Sums of squares for a spin-½ chain with XZX, ZZ and X terms

Each site n ∈ ℤ has a spin ½, with Pauli matrices Xₙ, Yₙ, Zₙ, and

H = Σₙ [XₙZₙ₊₁Xₙ₊₂ − 0.5 ZₙZₙ₊₁ + Xₙ].

Bound the ground-state energy per site, e, by writing H as a constant plus squares.

Bounds are rounded outwards (lower ones down, upper ones up), but values after ≈ are rounded to the nearest. Gaps come from the printed numbers.

Term by term, e ≥ −2.5. Anticommuting terms do better: (X₁Z₂X₃ − 0.5Z₁Z₂ + X₂)² = 2.25, so e ≥ −1.5.

A square A†A has a nonnegative mean, and a Pauli string's lies in [−1, 1]. Write ≃ for equality once summed over translates.
A = 3 + 2X₂ − Z₂Z₃ + 2X₁Z₂X₃ has A†A = 18 + 12X₂ − 6Z₂Z₃ + 12X₁Z₂X₃ ≃ 18 + 12X₁ − 6Z₁Z₂ + 12X₁Z₂X₃.
The summand of H is then ≃ (1/12) A†A − 3/2, so e ≥ −3/2 ≈ −1.5000. That does no better than the anticommuting sets.

Matrix-product states of bond dimension χ give e ≤ −1.4573 (χ = 2), −1.46261 (χ = 4) and −1.46262 (χ = 8 to 32). The best product state found has −1.37007, which puts the correlation energy at about 0.09255. Gaps to −1.46262 below are fractions of that.

A semidefinite program finds the best squares built from all strings, of limited length, in a window of sites, with leftover terms of H bounded by their size:

most factors | most sites spanned | window | strings | e ≥ | gap | time
1 | 1 | 4 | 13 | −2.071 | 657% | 0.01 s
1 | 1 | 12 | 37 | −2.066 | 652% | 0.02 s
2 | 2 | 4 | 40 | −1.478 | 17% | 0.02 s
2 | 2 | 10 | 112 | −1.4655 | 3.1% | 0.3 s
2 | 3 | 6 | 100 | −1.46352 | 0.97% | 0.3 s
3 | 3 | 4 | 112 | −1.478 | 17% | 0.2 s
3 | 3 | 6 | 208 | −1.46301 | 0.42% | 3 s
2 | 3 | 10 | 184 | −1.46322 | 0.65% | 2 s

So −1.46301 ≤ e ≤ −1.46262. The lower bound comes from the row (3, 3, 6), by a separate certificate that is not printed. The row (2, 3, 6) falls from −1.46352 to −1.4641 when the squares may not use ZₙZₙ₊₁ anywhere, −1.4639 without Zₙ, −1.4639 without YₙZₙ₊₁, −1.4639 without ZₙYₙ₊₁, −1.4639 without Xₙ, −1.4639 without YₙXₙ₊₁, −1.4638 without ZₙXₙ₊₁ and −1.4638 without XₙZₙ₊₁. Other strings, which it uses no more than these, were not tested.

uncertified mean | best row's optimum | trial state
XₙZₙ₊₁Xₙ₊₂ | −0.669 | −0.669
ZₙZₙ₊₁ | 0.202 | 0.199
Xₙ | −0.693 | −0.694